Bounds from concavity in the Hubbard model on a branched chain with four sites per cell at n = 7/8

Spin-½ electrons move on an infinite one-dimensional lattice with sites A, B, C and D in each cell. Each cell's bonds, with the far end's cell offset in brackets, are of four types:
  α: A–B
  β: A–C
  γ: B–D
  δ: C–C(1)
Coordination numbers are 2 for A and B, 3 for C, and 1 for D.

  H = −Σ_bonds t T_ij + Σ_sites U d_i,

with T_ij = Σ_σ (c†_iσ c_jσ + h.c.), n_i = n_i↑ + n_i↓ and d_i = n_i↑ n_i↓. Here t = 1 and U = 12. There are n = 7/8 electrons per site, or 7/2 per cell, and e is the ground-state energy per site. What do energy bounds at other values of U prove about w = ⟨∂H/∂U⟩ per site, in any ground state at U = 12?

Bounds on e and w are rounded outwards (lower ones down, upper ones up). Gaps come from the printed numbers.

Here w = 0.25⟨d_i on A⟩ + 0.25⟨d_i on B⟩ + 0.25⟨d_i on C⟩ + 0.25⟨d_i on D⟩, averaged over equivalent terms. The ground state at U = 12 is a trial state at any other U, so e(U) ≤ e(12) + (U − 12)w. A lower bound at a larger U therefore limits w from below, and one at a smaller U from above.

Lower bounds come from Anderson's argument. In a symmetry-averaged state equivalent terms have equal means, so one cell of H − μ Σ n_i has the same mean as any cluster operator h with the same total coefficient for each type of term. That mean is at least the lowest level of h over all particle numbers, or the sum of these if several clusters share h. The coefficients are optimized on the sites A0 B0 C0 D0 (I) and C0 A1 C1 C2 (II), and then on A0 C0 A1 B1 C1 D1 C2, there with T_ij and S_i·S_j allowed on further pairs (S_i the spin at i), in 5 s a point. Sites are named by position, so B1 is site B of cell 1. Upper bounds are from matrix-product states of bond dimension up to 56. The gap between the two is given relative to the energy that the upper bound gains over uncorrelated sites, filled at random so as to minimize just the on-site terms. These have energy 0.

At U = 12, with sites numbered from 1 as listed, the coefficients on four sites, at μ = 1.57, round to
  h on I = −T_12 − 0.32 T_13 − T_24 + 8.53 d_1 + 12 d_2 + 1.61 d_3 + 12 d_4 − 0.94 n_1 − 1.57 n_2 − 0.12 n_3 − 1.57 n_4.
  h on II = −0.68 T_23 − (T_13 + T_34)/2 + 3.47 d_2 + 3.26(d_1 + d_4)/2 + 7.13 d_3 − 0.63 n_2 − 0.62(n_1 + n_4)/2 − 0.83 n_3.
With 0, 1, 2, … electrons the lowest levels are about 0.00, −2.87, −4.44, −4.821, −4.818, −3.26, 4.21, 14.18, 25.74 on I; 0.00, −1.65, −2.48, −2.704, −2.707, −1.46, 0.06, 3.18, 9.70 on II. The proved minima give e ≥ [−4.8207 − 2.7066 + 1.57 × 3.5]/4 ≥ −0.509. A separate certificate, not shown, has less rounded coefficients, and its own minima over all particle numbers give −0.508.

At U = 24, the coefficients on four sites, at μ = 1.77, round to
  h on I = −T_12 − 0.27 T_13 − T_24 + 16.47 d_1 + 24 d_2 + 2.72 d_3 + 24 d_4 − 0.96 n_1 − 1.77 n_2 − 0.14 n_3 − 1.77 n_4.
  h on II = −0.73 T_23 − (T_13 + T_34)/2 + 7.53 d_2 + 7.42(d_1 + d_4)/2 + 13.86 d_3 − 0.81 n_2 − 0.59(n_1 + n_4)/2 − 1.04 n_3.
The levels are about 0.00, −3.04, −4.60, −4.956, −4.954, −2.34, 13.14, 34.61, 57.91 on I; 0.00, −1.86, −2.65, −2.883, −2.78, 0.58, 4.12, 10.97, 23.93 on II. The proved minima give e ≥ [−4.9563 − 2.8828 + 1.77 × 3.5]/4 ≥ −0.412. A separate certificate with less rounded coefficients gives −0.411.

The table's other lower bounds, including all those on 7 sites, come from separate certificates that are not shown. Unless stated otherwise, what follows uses the better lower bound in each row.
U | lower bound, 4 sites | lower bound, 7 sites | upper bound | gap
0 | −1.286 | −1.242 | – | –
3 | −0.872 | −0.825 | – | –
6 | −0.670 | −0.630 | −0.589 | 7.0%
9 | −0.566 | −0.533 | – | –
12 | −0.508 | −0.477 | −0.439 | 8.7%
18 | −0.445 | −0.417 | – | –
24 | −0.411 | −0.386 | −0.353 | 9.3%
36 | −0.376 | −0.354 | – | –
48 | −0.359 | −0.337 | – | –

The chords from U = 12 are:
  to 0: w ≤ (−0.439 + 1.242)/12 ≤ 0.067
  to 3: w ≤ (−0.439 + 0.825)/9 ≤ 0.043
  to 6: w ≤ (−0.439 + 0.630)/6 ≤ 0.032
  to 9: w ≤ (−0.439 + 0.533)/3 ≤ 0.032
  to 18: w ≥ (−0.417 + 0.439)/6 ≥ 0.003
  to 24: w ≥ (−0.386 + 0.439)/12 ≥ 0.004
  to 36: w ≥ (−0.354 + 0.439)/24 ≥ 0.003
  to 48: w ≥ (−0.337 + 0.439)/36 ≥ 0.002
So 0.004 ≤ w ≤ 0.032, from U = 24 and 9. The trial state has 0.014 (uncertified). With four sites the range is 0.002 to 0.039. The short chord to 18 is not the best, and over so small a step the gap 0.038 amounts to 0.0063 in w.

At U = 6 the best chords go to 9 and 3: w ≥ (−0.533 + 0.589)/3 ≥ 0.018 and w ≤ (−0.589 + 0.825)/3 ≤ 0.079, against 0.044 in the trial state.
At U = 24 the best chords go to 48 and 12: w ≥ (−0.337 + 0.353)/24 ≥ 0.000 and w ≤ (−0.353 + 0.477)/12 ≤ 0.011, against 0.004 in the trial state.
Thus w falls by at least 0.007 from U = 6 to 24. Concavity also fills in the table: e(15) is at least the average of −0.477 and −0.417, so at least −0.447, and at most −0.439 + 3 × (0.032) ≤ −0.343.